Be₂⁷⁺ at a bond length of 0.8, lowest σu state: bounding the mean inverse distance from a nucleus from both sides by a moment bootstrap

An electron moves around two fixed nuclei on the z axis: A, of charge 4, at z = −0.4, and B, of charge 4, at z = 0.4. Its distances are a from A and b from B. E is the lowest level with angular momentum 0 about the z axis that is odd in z. In atomic units, without the constant Coulomb energy between A and B,
  H = −∇²/2 + V, with V = −4/a − 4/b.
Take it as known from a trial state that E ≤ −11.2354. The trial state's other means are not bounds, however. The task is to bound the mean inverse distance from a nucleus in the exact state, without a basis set.

Use the prolate spheroidal coordinates λ = 5(a + b)/4 and μ = 5(a − b)/4, and let p = λ² − μ², so that λ ≥ 1, −1 ≤ μ ≤ 1 and V = −20λ/p. The lowest state is unique and has no nodes beyond those that its symmetry forces, so it is χ times a function of λ and μ that is even in μ, where χ = z. As ∇²χ = 0, ∇²(χf) = χΔf, where Δf = ∇²f + 2∇χ·∇f/χ. Then
  |∇λ|² = 25(λ² − 1)/(4p), |∇μ|² = 25(1 − μ²)/(4p), ∇λ·∇μ = 0, Δλ = 25λ/p − 25/(2λp), Δμ = 25/(2μp) − 25μ/p.
The quantity to bound is the mean of O = 5λ/(2p). In the trial state, which comes from a large variational calculation, this mean is about 2.813 (computed).

Let ψ be the lowest state, ⟨X⟩ the mean of X with weight |ψ|², and g = ∇ ln(ψ/χ). For any function f, ⟨f(H − E)⟩ = 0, which after integrating by parts reads
  ⟨f|g|²/2 + f(V − E) − Δf/4⟩ = 0.
For any vector field Y, integrating by parts gives
  ⟨Y·g + div Y/2⟩ = 0,
where div includes the weight |χ|², so that div(h∇v) = ∇h·∇v + hΔv. Here Y and ∇f must stay bounded near the charges, have no jumps, and grow at most like a power, so that no boundary term is left. The bootstrap keeps a few of these identities, forgets that they come from a wave function, and allows any probability distribution of the configuration and of g that satisfies them. The bound is the most extreme mean of any allowed distribution. An identity that this distribution already satisfies can't improve it alone. One that it violates may not either, if other distributions tie with it. To prove a bound, add the identities with multipliers, so that f and Y become sums. Completing the square in g gives
  ⟨f(V − E) − Δf/4 + div Y/2 − |Y|²/(2f)⟩ ≤ 0, provided that f ≥ 0.
As f ≥ 0, this stays true with E raised to −11.2354. Call the function in these brackets U. Then if O + U ≥ C everywhere, ⟨O⟩ ≥ C, and if O − U ≤ C everywhere, ⟨O⟩ ≤ C. “Proved” means that this was verified rigorously for all configurations by Bernstein subdivision. Proved bounds are rounded outwards. Limits are for ε → 0⁺, and a vanishing probability can still add to a mean that is large there. The distributions are rounded, so they meet even the kept identities only to within about 3% of their terms.

Each round scans a list of 26 simple identities for single additions, taking each f with its matching Y. It also looks for groups, by adding all the identities up to some degree and, if they gain, dropping the least useful in turn. It sets aside additions that gain too little, are numerically doubtful, or would bring more than 6 new identities or 14 in all. Of the rest it keeps the one with the largest estimate of ln(old gap/new gap)/(n + 1), even if another has a better bound. Here n is the number of identities added, and the gap is to the trial state's mean of O. Any other additions shown are picked afterwards, and only if their bounds are worse and don't nearly tie. The tests on the distributions also come afterwards, and play no part in the choice.

First the lower bound. Start with (1) and (2):
  (1) f = 1: ⟨|g|²⟩/2 − 20⟨λ/p⟩ − E = 0.
  (2) Y = ∇λ: ⟨∇λ·g⟩ + 25⟨λ/p⟩/2 − 25⟨1/(λp)⟩/4 = 0.
With f = 0.156 and Y = 0.1∇λ, ⟨O⟩ ≥ 1.55 is proved.
The allowed distribution with the smallest ⟨O⟩ is about this one (computed), which no wave function has:
  probability 1 at λ = 1/ε + 1, μ = 0 (far away, in the midplane), with g = −0.641∇λ
  probability 1.2ε at λ = 1 + ε, μ = 1 (at B), with g = −0.641∇λ

Round 1. Some of the candidate identities, tested on this distribution with E = −11.2354:
  (3) Y = μ∇μ: ⟨μ∇μ·g⟩ + 75⟨1/p⟩/8 − 125⟨μ²/p⟩/8 = 0.
    Here the left side is 0 + 5.63 − 9.38 ≈ −3.75.
  (4) f = μ²: ⟨μ²|g|²⟩/2 − 75⟨1/p⟩/8 + 125⟨μ²/p⟩/8 − 20⟨λμ²/p⟩ − E⟨μ²⟩ = 0.
    Here the left side is 0 − 5.6 + 9.4 − 12.0 + 0 ≈ −8.2.
  (5) Y = μ²∇λ: ⟨μ²∇λ·g⟩ + 25⟨λμ²/p⟩/2 − 25⟨μ²/(λp)⟩/4 = 0.
    Here the left side is 0 + 7.50 − 3.75 ≈ 3.75.
  (6) f = λ: ⟨λ|g|²⟩/2 + 25⟨1/(λp)⟩/8 − 25⟨λ/p⟩/4 − 20⟨λ²/p⟩ − E⟨λ⟩ = 0.
    Here the left side tends to +∞.
  (7) Y = λ∇λ: ⟨λ∇λ·g⟩ + 125⟨λ²/p⟩/8 − 75⟨1/p⟩/8 = 0.
    Here the left side tends to −∞.
  (8) Y = λμ∇μ: ⟨λμ∇μ·g⟩ + 75⟨λ/p⟩/8 − 125⟨λμ²/p⟩/8 = 0.
    Here the left side is 0 + 5.63 − 9.38 ≈ −3.75.
Adding identities to those kept so far would give (computed):
  (3): ⟨O⟩ ≥ 1.63
  (4) and (5): ⟨O⟩ ≥ 1.59
  (6) and (7): ⟨O⟩ ≥ 2.42
  (8): ⟨O⟩ ≥ 1.62
Keep (6) and (7). Leaving one of them out would give, for example (computed):
  (6) alone: ⟨O⟩ ≥ 2.09
With f = 0.0008 + 0.212λ and Y = (0.4λ − 0.01)∇λ, ⟨O⟩ ≥ 2.4 is proved.
The allowed distribution with the smallest ⟨O⟩ is about this one (computed), which no wave function has:
  probability 0.464 at λ = 1.5, μ = 1 (on the axis, 0.20 from B), with g = −1.85∇λ
  probability 0.27 at λ = 2.5, μ = 1 (on the axis, 0.60 from B), with g = −1.87∇λ
  probability 0.24 at λ = 1, μ = 0 (between A and B, in the midplane), with g = −1.83∇λ
  probability 0.026 at λ = 1.43, μ = 1 (on the axis, 0.17 from B), with g = −1.85∇λ

Round 2. Some of the candidate identities, tested on this distribution with E = −11.2354:
  (3) as above.
    Here the left side is 0 + 6.45 − 6.99 ≈ −0.54.
  (9) Y = λ²μ∇μ: ⟨λ²μ∇μ·g⟩ + 75⟨λ²/p⟩/8 − 125⟨λ²μ²/p⟩/8 = 0.
    Here the left side is 0 + 13.6 − 18.9 ≈ −5.3.
  (8) as above.
    Here the left side is 0 + 9.0 − 11.3 ≈ −2.3.
  (5) as above.
    Here the left side is −8.82 + 9.01 − 1.78 ≈ −1.59.
Adding identities to those kept so far would give (computed):
  (3): ⟨O⟩ ≥ 2.42
  (9): ⟨O⟩ ≥ 2.73
  (8): ⟨O⟩ ≥ 2.65
  (5): ⟨O⟩ ≥ 2.53
Keep (9). With f = 0.423λ − 0.033 and Y = (0.21 + 0.75λ)∇λ − 0.11λ²μ∇μ, ⟨O⟩ ≥ 2.72 is proved.
The allowed distribution with the smallest ⟨O⟩ is about this one (computed), which no wave function has:
  probability 0.52 at λ = 1.35, μ = 0.94 (0.16 from B), with g = −2.27∇λ + 0.35∇μ
  probability 0.29 at λ = 2.4, μ = 0 (in the midplane), with g = −2.05∇λ
  probability 0.19 at λ = 1, μ = 0.3 (between A and B, 0.28 from B), with g = −2.46∇λ + 0.085∇μ

Round 3. Some of the candidate identities, tested on this distribution with E = −11.2354:
  (10) Y = λμ²∇λ: ⟨λμ²∇λ·g⟩ + 125⟨λ²μ²/p⟩/8 − 75⟨μ²/p⟩/8 = 0.
    Here the left side is −7.7 + 14.2 − 4.8 ≈ 1.7.
  (8) as above.
    Here the left side is 0.2 + 10.1 − 10.6 ≈ −0.3.
  (5) as above.
    Here the left side is −5.71 + 8.49 − 2.38 ≈ 0.40.
  (3) as above.
    Here the left side is 0.16 + 7.62 − 7.94 ≈ −0.16.
Adding identities to those kept so far would give (computed):
  (10): ⟨O⟩ ≥ 2.751
  (8): ⟨O⟩ ≥ 2.740
  (5): ⟨O⟩ ≥ 2.734
  (3): ⟨O⟩ ≥ 2.729
Keep (10). With f = 0.5055λ − 0.053 and Y = (0.24 + 0.9λ + 0.03λμ²)∇λ − 0.14λ²μ∇μ, ⟨O⟩ ≥ 2.747 is proved.
The allowed distribution with the smallest ⟨O⟩ is about this one (computed), which no wave function has:
  probability 0.44 at λ = 1.94, μ = 0.73 (0.48 from B), with g = −2.17∇λ + 0.41∇μ
  probability 0.35 at λ = 1.37, μ = 0.92 (0.18 from B), with g = −2.36∇λ + 0.38∇μ
  probability 0.21 at λ = 1, μ = 0.65 (between A and B, 0.14 from B), with g = −2.55∇λ + 0.2∇μ

Round 4. Some of the candidate identities, tested on this distribution with E = −11.2354:
  (5) as above.
    Here the left side is −6.44 + 8.60 − 2.51 ≈ −0.35.
  (11) f = λ²: ⟨λ²|g|²⟩/2 + 75⟨1/p⟩/8 − 125⟨λ²/p⟩/8 − 20⟨λ³/p⟩ − E⟨λ²⟩ = 0.
    Here the left side is 30.8 + 7.9 − 23.7 − 44.6 + 28.3 ≈ −1.3.
  (12) Y = λ²∇λ: ⟨λ²∇λ·g⟩ + 75⟨λ³/p⟩/4 − 25⟨λ/p⟩/2 = 0.
    Here the left side is −27.5 + 41.8 − 13.7 ≈ 0.6.
  (13) f = λμ²: ⟨λμ²|g|²⟩/2 − 75⟨λ/p⟩/8 + 25⟨μ²/(λp)⟩/8 + 75⟨λμ²/p⟩/8 − 20⟨λ²μ²/p⟩ − E⟨λμ²⟩ = 0.
    Here the left side is 11.8 − 10.2 + 1.3 + 6.5 − 19.3 + 10.7 ≈ 0.8.
Adding identities to those kept so far would give (computed):
  (5): ⟨O⟩ ≥ 2.768
  (11) and (12): no gain (meaning under about 1% of what is left to gain)
  (13): ⟨O⟩ ≥ 2.752
Keep (5). With f = 0.4654λ − 0.0814 and Y = (0.16 + 0.82λ − 0.08μ² + 0.06λμ²)∇λ − 0.11λ²μ∇μ, ⟨O⟩ ≥ 2.766 is proved.

Now the upper bound. Start with (1) and (2).
With f = 0.156 and Y = 0.9∇λ, ⟨O⟩ ≤ 14.5 is proved.
The allowed distribution with the largest ⟨O⟩ is about this one (computed), which no wave function has:
  probability 1 at λ = 1/ε + 1, μ = 0 (far away, in the midplane), with g = −5.77∇λ
  probability 12ε at λ = 1 + ε, μ = 1 (at B), with g = −5.77∇λ

Round 1. Some of the candidate identities, tested on this distribution with E = −11.2354:
  (6) as above.
    Here the left side tends to +∞.
  (7) as above.
    Here the left side tends to −∞.
  (3) as above.
    Here the left side is 0 + 56.3 − 93.8 ≈ −37.5.
Adding identities to those kept so far would give (computed):
  (6) and (7): ⟨O⟩ ≤ 9.4
  (3) and (6): ⟨O⟩ ≤ 3.5
Keep (3) and (6). Leaving one of them out would give, for example (computed):
  (6) alone: ⟨O⟩ ≤ 9.5
  (3) alone: ⟨O⟩ ≤ 4.9
With f = 0.344 + 0.1λ and Y = 1.4∇λ − 0.5μ∇μ, ⟨O⟩ ≤ 3.48 is proved.
The allowed distribution with the largest ⟨O⟩ is about this one (computed), which no wave function has:
  probability 0.73 at λ = 1.56, μ = 0.9 (0.26 from B), with g = −2.8∇λ + 0.9∇μ
  probability 0.27 at λ = 1, μ = 0.78 (between A and B, 0.088 from B), with g = −3.15∇λ + 0.88∇μ

Round 2. Some of the candidate identities, tested on this distribution with E = −11.2354:
  (4) as above.
    Here the left side is 13.4 − 10.7 + 12.2 − 19.8 + 8.5 ≈ 3.6.
  (8) as above.
    Here the left side is 1.8 + 13.0 − 15.4 ≈ −0.6.
  (5) as above.
    Here the left side is −9.1 + 12.3 − 4.1 ≈ −0.9.
  (11) as above.
    Here the left side is 39.6 + 10.7 − 27.9 − 47.9 + 23.0 ≈ −2.5.
  (12) as above.
    Here the left side is −27.5 + 44.9 − 17.4 ≈ 0.0.
  (7) as above.
    Here the left side is −17.6 + 27.9 − 10.7 ≈ −0.4.
Adding identities to those kept so far would give (computed):
  (8): ⟨O⟩ ≤ 3.43
  (4) and (5): ⟨O⟩ ≤ 3.29
  (11) and (12): no gain
  (7): ⟨O⟩ ≤ 3.42
Keep (4) and (5). Leaving one of them out would give, for example (computed):
  (4) alone: ⟨O⟩ ≤ 3.39
  (5) alone: ⟨O⟩ ≤ 3.43
With f = 0.374 + 0.11λ + 0.1μ² and Y = (1.53 + 0.2μ²)∇λ − 0.5μ∇μ, ⟨O⟩ ≤ 3.31 is proved.
The allowed distribution with the largest ⟨O⟩ is about this one (computed), which no wave function has:
  probability 0.43 at λ = 1.52, μ = 0.49 (0.41 from B), with g = −2.79∇λ + 0.43∇μ
  probability 0.36 at λ = 1.59, μ = 1 (on the axis, 0.24 from B), with g = −2.67∇λ + 0.77∇μ
  probability 0.21 at λ = 1, μ = 0.79 (between A and B, 0.084 from B), with g = −3.03∇λ + 0.72∇μ
  probability 0.14ε at λ = 1 + ε, μ = 1 (at B), with g = −2.96∇λ + 0.86∇μ

Round 3. Some of the candidate identities, tested on this distribution with E = −11.2354:
  (11) as above.
    Here the left side is 36.1 + 10.0 − 26.6 − 46.1 + 23.7 ≈ −2.9.
  (12) as above.
    Here the left side is −26.2 + 43.2 − 16.5 ≈ 0.5.
  (14) f = λ³: ⟨λ³|g|²⟩/2 + 75⟨λ/p⟩/4 − 225⟨λ³/p⟩/8 − 20⟨λ⁴/p⟩ − E⟨λ³⟩ = 0.
    Here the left side is 56.1 + 24.7 − 64.8 − 64.9 + 35.6 ≈ −13.3.
  (15) Y = λ³∇λ: ⟨λ³∇λ·g⟩ + 175⟨λ⁴/p⟩/8 − 125⟨λ²/p⟩/8 = 0.
    Here the left side is −40.8 + 70.9 − 26.6 ≈ 3.5.
  (7) as above.
    Here the left side is −16.8 + 26.6 − 10.0 ≈ −0.2.
  (8) as above.
    Here the left side is 1.1 + 12.4 − 13.6 ≈ −0.1.
Adding identities to those kept so far would give (computed):
  (11), (12), (14) and (15): ⟨O⟩ ≤ 2.88
  (14) and (15): no gain
  (7): ⟨O⟩ ≤ 3.27
  (8): no gain
  (11) and (12): no gain
Keep (11), (12), (14) and (15). Leaving one of them out would give, for example (computed):
  (11), (14) and (15) alone: ⟨O⟩ ≤ 3.08
  (11), (12) and (14) alone: ⟨O⟩ ≤ 3.03
With f = 0.3 + 1.37λ − 0.88λ² + 0.132μ² + 0.14λ³ and Y = (3.198 − 0.84λ² + 0.43μ² + 0.18λ³)∇λ − 0.716μ∇μ, ⟨O⟩ ≤ 2.886 is proved.
The allowed distribution with the largest ⟨O⟩ is about this one (computed), which no wave function has:
  probability 0.379 at λ = 1.49, μ = 0.67 (0.33 from B), with g = −2.33∇λ + 0.53∇μ
  probability 0.22 at λ = 1.3, μ = 1 (on the axis, 0.12 from B), with g = −2.52∇λ + 0.69∇μ
  probability 0.18 at λ = 2.07, μ = 0.49 (0.63 from B), with g = −2.03∇λ + 0.55∇μ
  probability 0.16 at λ = 1, μ = 0.69 (between A and B, 0.12 from B), with g = −2.76∇λ + 0.5∇μ
  probability 0.061 at λ = 2.76, μ = 1 (on the axis, 0.70 from B), with g = −2.24∇λ + 1.58∇μ

Round 4. Some of the candidate identities, tested on this distribution with E = −11.2354:
  (7) as above.
    Here the left side is −16.4 + 24.7 − 8.4 ≈ −0.1.
  (13) as above.
    Here the left side is 12.4 − 10.8 + 1.4 + 7.0 − 20.3 + 9.8 ≈ −0.5.
  (9) as above.
    Here the left side is 1.2 + 14.8 − 15.8 ≈ 0.2.
  (8) as above.
    Here the left side is 0.9 + 10.8 − 11.7 ≈ 0.0.
  (10) as above.
    Here the left side is −10.3 + 15.8 − 5.4 ≈ 0.1.
  (16) f = λ²μ²: ⟨λ²μ²|g|²⟩/2 − 75⟨λ²/p⟩/8 + 75⟨μ²/p⟩/8 − 20⟨λ³μ²/p⟩ − E⟨λ²μ²⟩ = 0.
    Here the left side is 21.2 − 14.8 + 5.4 − 29.0 + 16.6 ≈ −0.6.
Adding identities to those kept so far would give (computed):
  (7): ⟨O⟩ ≤ 2.883
  (8): no gain
  (10): no gain
  (9), (13) and (16): ⟨O⟩ ≤ 2.861
  (9): ⟨O⟩ ≤ 2.875
Keep (9), (13) and (16). Leaving one of them out would give, for example (computed):
  (9) and (13) alone: ⟨O⟩ ≤ 2.874
  (13) and (16) alone: ⟨O⟩ ≤ 2.873
With f = 0.2348 + 1.598λ − 1.08λ² + 0.199μ² + 0.181λ³ − 0.08λμ² + 0.024λ²μ² and Y = (3.403 − 1.07λ² + 0.35μ² + 0.25λ³)∇λ + (0.06λ²μ − 0.805μ)∇μ, ⟨O⟩ ≤ 2.864 is proved.

Together, 2.766 ≤ ⟨O⟩ ≤ 2.864.